Casimir bounds for Cu₁₂Ni₂ as a trivalent cage of 4 quadrilaterals, 4 pentagons and 1 hexagon

Sites 1, 4 are Ni²⁺ (s = 1); sites 2, 3, 5…14 are Cu²⁺ (s = 1/2). H = Σ J Sᵢ·Sⱼ over 21 bonds (model values, cm⁻¹):
J = 60 on 1–2, 1–6, 3–4, 4–5
J = 30 on 2–3, 2–9, 3–14, 5–6, 5–12, 6–7, 7–8, 7–11, 8–9, 9–10, 10–11, 10–14, 11–12, 12–13, 13–14
J = 20 on 1–8, 4–13
Bound E₀, the lowest of its 36,864 energies, by splitting H into solvable pieces.

Bounds are rounded outwards (lower ones down, upper ones up). Gaps, the slack and its shares come from the printed numbers.

If H is a sum of pieces, E₀ is at least the sum of their lowest eigenvalues. S(A) sums the spins on the sites A, so S(A)² = Σ s(s+1) + 2Σ Sᵢ·Sⱼ. Two such spins of sizes a and b, coupled to c (written a ⊗ b → c), have S(A)·S(B) = [c(c+1) − a(a+1) − b(b+1)]/2. Images are under the 4 symmetries generated by (1 4)(2 3)(5 6)(7 12)(8 13)(9 14) and (1 4)(2 5)(3 6)(7 14)(8 13)(9 12)(10 11).

Minimizing each bond, E₀ ≥ −4×60×(1/2)×(1 + 1) − 2×20×(1/2)×(1 + 1) − 15×30×(1/2)×(1/2 + 1) = −617.5. That would need S₂·S(1,3,9) = −1 − 2×0.75 = −2.5, below its minimum −1.5.

A star is a site with some of its neighbours. A linear program shares the couplings among stars:
  20 S₁·S(2,6,8) ≥ −20×1×(3/2 + 1) = −50; likewise S₄·S(3,5,13)
  15 S₂·S(1,3,9) ≥ −15×(1/2)×(2 + 1) = −22.5; likewise S₃·S(2,4,14), S₅·S(4,6,12) and S₆·S(1,5,7)
  15 S₇·S(6,8,11) ≥ −15×(1/2)×(3/2 + 1) = −18.75; likewise S₉·S(2,8,10), S₁₂·S(5,11,13) and S₁₄·S(3,10,13)
  15 S₁₀·S(9,11,14) ≥ −15×(1/2)×(3/2 + 1) = −18.75; likewise S₁₁·S(7,10,12)
  25 S₁·S(2,6) ≥ −25×1×(1 + 1) = −50; likewise S₄·S(3,5)
  15 S₈·S(7,9) ≥ −15×(1/2)×(1 + 1) = −15; likewise S₁₃·S(12,14)
Pairs in several pieces get their full J: 25 + 20 + 15 = 60 on 1–2; 2×15 = 30 on 2–3, 2–9, 7–8, 7–11, 10–11 (and pairs equivalent by symmetry). So E₀ ≥ −2×50 − 4×22.5 − 4×18.75 − 2×18.75 − 2×50 − 2×15 = −432.5. Bicliques such as S(1,7)·S(6,8) gain nothing.

Any state's mean energy bounds E₀ from above. A collinear state with 2, 4, 6, 8, 10, 12, 14 down frustrates 7–11, 10–14 and gives −4×30 − 2×10 − 13×7.5 + 2×7.5 = −222.5. In a coupled state Sᵢ acts as gᵢS(A) (projection theorem), with g = 1 at first. Joining A to B adds the energy K times the product S(A)·S(B), where K = Σ J gᵢgⱼ over the bonds between them:
  Align S(2,6) to 1: g = 1/2.
  Align S(3,5) to 1: g = 1/2.
  Align S(9,14) to 1: g = 1/2.
  Align S(11,13) to 1: g = 1/2.
  S(11,13) with S₁₂, 1 ⊗ 1/2 → 1/2: product (0.75 − 2 − 0.75)/2 = −1, K = 2×30×(1/2) = 30, energy −30; g scales by (2 − 1)/0.75 = 4/3 and −1/3.
  S₈ with S(11,12,13), 1/2 ⊗ 1/2 → 1: product (2 − 0.75 − 0.75)/2 = 0.25, K = 0, energy 0; g scales by 1/2 and 1/2.
  S₁ with S(2,6), 1 ⊗ 1 → 0: product (0 − 2 − 2)/2 = −2, K = 2×60×(1/2) = 60, energy −120.
  S(3,5) with S₄, 1 ⊗ 1 → 0: product (0 − 2 − 2)/2 = −2, K = 2×60×(1/2) = 60, energy −120.
  S₇ with S(8,11,12,13), 1/2 ⊗ 1 → 1/2: product (0.75 − 0.75 − 2)/2 = −1, K = 30×(1/2) + 30×(1/3) = 25, energy −25; g scales by (0.75 − 1)/0.75 = −1/3 and 4/3.
  S(7,8,11,12,13) with S₁₀, 1/2 ⊗ 1/2 → 1: product (2 − 0.75 − 0.75)/2 = 0.25, K = 30×(4/9) = 40/3, energy 10/3; g scales by 1/2 and 1/2.
  S(7,8,10,11,12,13) with S(9,14), 1 ⊗ 1 → 0: product (0 − 2 − 2)/2 = −2, K = 30×(1/3)×(1/2) + 2×30×(1/2)×(1/2) + 30×(2/9)×(1/2) = 70/3, energy −140/3.
So E₀ ≤ −30 − 2×120 − 25 + 10/3 − 140/3 = −1015/3, with S = 0.

method | certified E₀ | relative gap to −369.14
21 bonds | ≥ −617.50 | 67%
+ 56 stars | ≥ −432.50 | 17%
+ 4 bicliques | ≥ −432.50 | 17%
+ mixtures of S(A)², S(B)², S(A)·S(B) on pairs, ≤ 6 connected sites, stars or bicliques (0.2 s) | ≥ −413.92 | 12%
SDP, ⟨O†O⟩ ≥ 0 for O linear in the spins (29 moments, <0.1 s) | ≥ −613.23 | 66%
SDP, O quadratic (868 moments, 1 s) | ≥ −374.31 | 1.4%
collinear | ≤ −222.50 | 40%
coupled | ≤ −338.33 | 8.3%
matrix-product state (50 multiplets kept, S = 0, 1 s) | ≤ −369.14 | 0

Uncertified ⟨Sᵢ·Sⱼ⟩, averaged over images, in the matrix-product state (coupled state in brackets): −0.936 (−1.000) on 1–2, −0.428 (0.000) on 1–8, −0.063 (0.000) on 2–3, −0.200 (0.000) on 2–9, −0.401 (−0.389) on 7–8, −0.450 (−0.458) on 7–11, 0.084 (0.111) on 10–11. The last split's slack, −369.14 + 432.5 = 63.36, divides among its pieces by how far their means in that state (from unrounded correlations) exceed their minima:
piece | mean | minimum | share with images
15 S₂·S(1,3,9) | −18.0 | −22.5 | 28%
15 S₁₀·S(9,11,14) | −12.2 | −18.75 | 21%
15 S₇·S(6,8,11) | −15.76 | −18.75 | 19%
20 S₁·S(2,6,8) | −46.0 | −50 | 13%
25 S₁·S(2,6) | −46.8 | −50 | 10%
15 S₈·S(7,9) | −12.0 | −15 | 9%